Lowest subband of a wire with a stepped section with 450 meV barriers

In this cross-section the outer rectangles reach to infinity. The inner columns are 5, 5 and 3 nm wide, and the inner rows, from the top, 4, 3 and 3 nm high.

  1    2    3    4    5
  6   [7]   8    9   10
 11  [12] [13]  14   15
 16  [17] [18] [19]  20
 21   22   23   24   25

Brackets mark the well material, with V = 0 and effective mass m = 0.025. Elsewhere V = 450 meV and m = 0.067. Bound the lowest level E of −∇·c∇ + V in the plane, where c = (38.1/m) meV·nm². Then bound the probabilities of some well-occupied rectangles.

Bounds, including those on probabilities, are rounded outwards (lower ones down, upper ones up). Gaps and the probabilities' ranges come from the printed bounds.

In meV and nm, c = 1524 in the well and 568.7 outside. Motion along any one column or row costs at least that line's one-dimensional lowest level ε.

line | well widths | ε ≥
column 1, 6, 11, 16, 21 | no well | 450
column 2, 7, 12, 17, 22 | 10 nm | 60.6
column 3, 8, 13, 18, 23 | 6 nm | 112.2
column 4, 9, 14, 19, 24 | 3 nm | 216.4
column 5, 10, 15, 20, 25 | no well | 450
row 1, 2, 3, 4, 5 | no well | 450
row 6, 7, 8, 9, 10 | 5 nm | 136.2
row 11, 12, 13, 14, 15 | 10 nm | 60.6
row 16, 17, 18, 19, 20 | 13 nm | 42.4
row 21, 22, 23, 24, 25 | no well | 450

With ε as the potential along the other axis, and the smaller c throughout, the adiabatic bound is E ≥ 115.8 by columns and 109.4 by rows. Hard walls around a 10×6 nm rectangle give E ≤ 1524×17π²/450 ≤ 568.3, too high to show binding.

Hersch's method gives each shared border its own number p, and adds p∫ψ² over that border to the energy on one side and −p∫ψ² on the other, which changes nothing in total. Each rectangle then separates into intervals with these Robin coefficients at their ends (c∂ψ/∂n + pψ = 0), and E is at least the lowest rectangle's level. The table gives each interval's two coefficients and its ground state, with rounded constants and coordinates measured within the rectangle, and adds up the exact levels, each rounded down.

rectangle | x ends: ground state | y ends: ground state | level ≥
1 | (open, −306): exp(0.538x) | (−286, open): exp(−0.503y) | 450 − 164.7 − 143.9 = 141.4
2 | (306, 354): sin(0.391(5−x) + 0.56) | (−474, open): exp(−0.834y) | 450 + 86.7 − 395.1 = 141.6
3 | (−354, 196): cosh(0.623(5−x) + 0.62) | (−222, open): exp(−0.390y) | 450 − 220.9 − 86.7 = 142.4
4 | (−196, 188): cosh(0.347(3−x) + 1.9) | (−368, open): exp(−0.647y) | 450 − 68.4 − 238.2 = 143.4
5 | (−188, open): exp(−0.331x) | (−374, open): exp(−0.658y) | 450 − 62.2 − 246.0 = 141.8
6 | (open, −440): exp(0.774x) | (−22, 286): sin(0.241(4−y) + 0.45) | 450 − 340.5 + 33.0 = 142.5
7 | (440, 236): cos(0.269x − 0.82) | (−138, 474): sin(0.144(4−y) + 0.43) | 110.0 + 31.5 = 141.5
8 | (−236, 208): cosh(0.416(5−x) + 1.4) | (−344, 222): cosh(0.607(4−y) + 0.76) | 450 − 98.4 − 209.6 = 142.0
9 | (−208, 368): sinh(0.336(3−x) + 0.58) | (−372, 368): cosh(0.654(4−y) + 2.6) | 450 − 64.3 − 243.4 = 142.3
10 | (−368, open): exp(−0.647x) | (−206, 374): sinh(0.349(4−y) + 0.59) | 450 − 238.2 − 69.3 = 142.5
11 | (open, −430): exp(0.756x) | (28, 22): cos(0.169y − 0.28) | 450 − 325.2 + 16.2 = 141.0
12 | (430, 58): cos(0.217x − 0.91) | (78, 138): cos(0.213y − 0.24) | 72.0 + 69.0 = 141.0
13 | (−58, 388): sin(0.156(5−x) + 0.55) | (28, 344): cos(0.261y − 0.070) | 37.2 + 103.8 = 141.0
14 | (−388, 276): cosh(0.686(3−x) + 0.88) | (−180, 372): sinh(0.267(3−y) + 0.43) | 450 − 267.8 − 40.6 = 141.6
15 | (−276, open): exp(−0.485x) | (−310, 206): cosh(0.553(3−y) + 0.78) | 450 − 134.0 − 174.2 = 141.8
16 | (open, −452): exp(0.795x) | (304, −28): sin(0.299y + 0.51) | 450 − 359.3 + 50.8 = 141.5
17 | (452, 12): cos(0.202x − 0.97) | (440, −78): cos(0.227y − 0.90) | 62.3 + 78.8 = 141.1
18 | (−12, 316): cos(0.168x + 0.047) | (426, −28): cos(0.254y − 0.83) | 43.2 + 98.1 = 141.3
19 | (−316, 514): sinh(0.154(3−x) + 0.49) | (430, 180): cos(0.341y − 0.69) | −36.0 + 177.5 = 141.5
20 | (−514, open): exp(−0.904x) | (292, 310): cos(0.526y − 0.77) | 450 − 464.6 + 157.1 = 142.5
21 | (open, −288): exp(0.506x) | (open, −304): exp(0.535y) | 450 − 145.9 − 162.6 = 141.5
22 | (288, 10): sin(0.240x + 0.44) | (open, −440): exp(0.774y) | 450 + 32.8 − 340.5 = 142.3
23 | (−10, 90): cos(0.143x + 0.12) | (open, −426): exp(0.749y) | 450 + 11.6 − 319.2 = 142.4
24 | (−90, 300): sin(0.170(3−x) + 0.31) | (open, −430): exp(0.756y) | 450 + 16.3 − 325.2 = 141.1
25 | (−300, open): exp(−0.528x) | (open, −292): exp(0.513y) | 450 − 158.3 − 150.0 = 141.7

Hence E ≥ 141.0, set by rectangles 11, 12 and 13. Subdividing tightens this. Each row below uses the optimal p on its grid for the lower bound, and Rayleigh–Ritz with piecewise biquadratic functions for the upper one. Those end in exponential tails.

parts per inner side | per open side | numbers p | lower | upper | gap/upper | time
1 | 1 | 40 | 141.3 | 145.6 | 3.0% | 8 ms
2 | 2 | 180 | 143.4 | 144.8 | 0.97% | 20 ms
4 | 4 | 760 | 144.09 | 144.49 | 0.28% | 60 ms
8 | 8 | 3120 | 144.30 | 144.42 | 0.083% | 0.3 s
16 | 17 | 13284 | 144.372 | 144.402 | 0.021% | 1.7 s

Against 144.402, the adiabatic 115.8 is 20% too low, Hersch's 141.0 is 2.4% too low, and the hard-wall value is 3.94 times as high.

Add a potential ±v where the ground state has probability P. As a trial state it gives E(±v) ≤ E ± vP, so with E ≤ 144.402, Hersch's lower bounds on E(+v) and E(−v) confine P.

place | v | E(+v) ≥ | E(−v) ≥ | proved range of P | best trial state
12 | 5 | 145.376 | 143.227 | 19.4% to 23.5% | 21.5%
13 | 5 | 145.141 | 143.462 | 14.7% to 18.8% | 16.8%
17 | 5 | 145.105 | 143.498 | 14.0% to 18.1% | 16.1%
18 | 5 | 145.075 | 143.527 | 13.4% to 17.5% | 15.5%
the barrier | 5 | 144.989 | 143.621 | 11.7% to 15.7% | 13.7%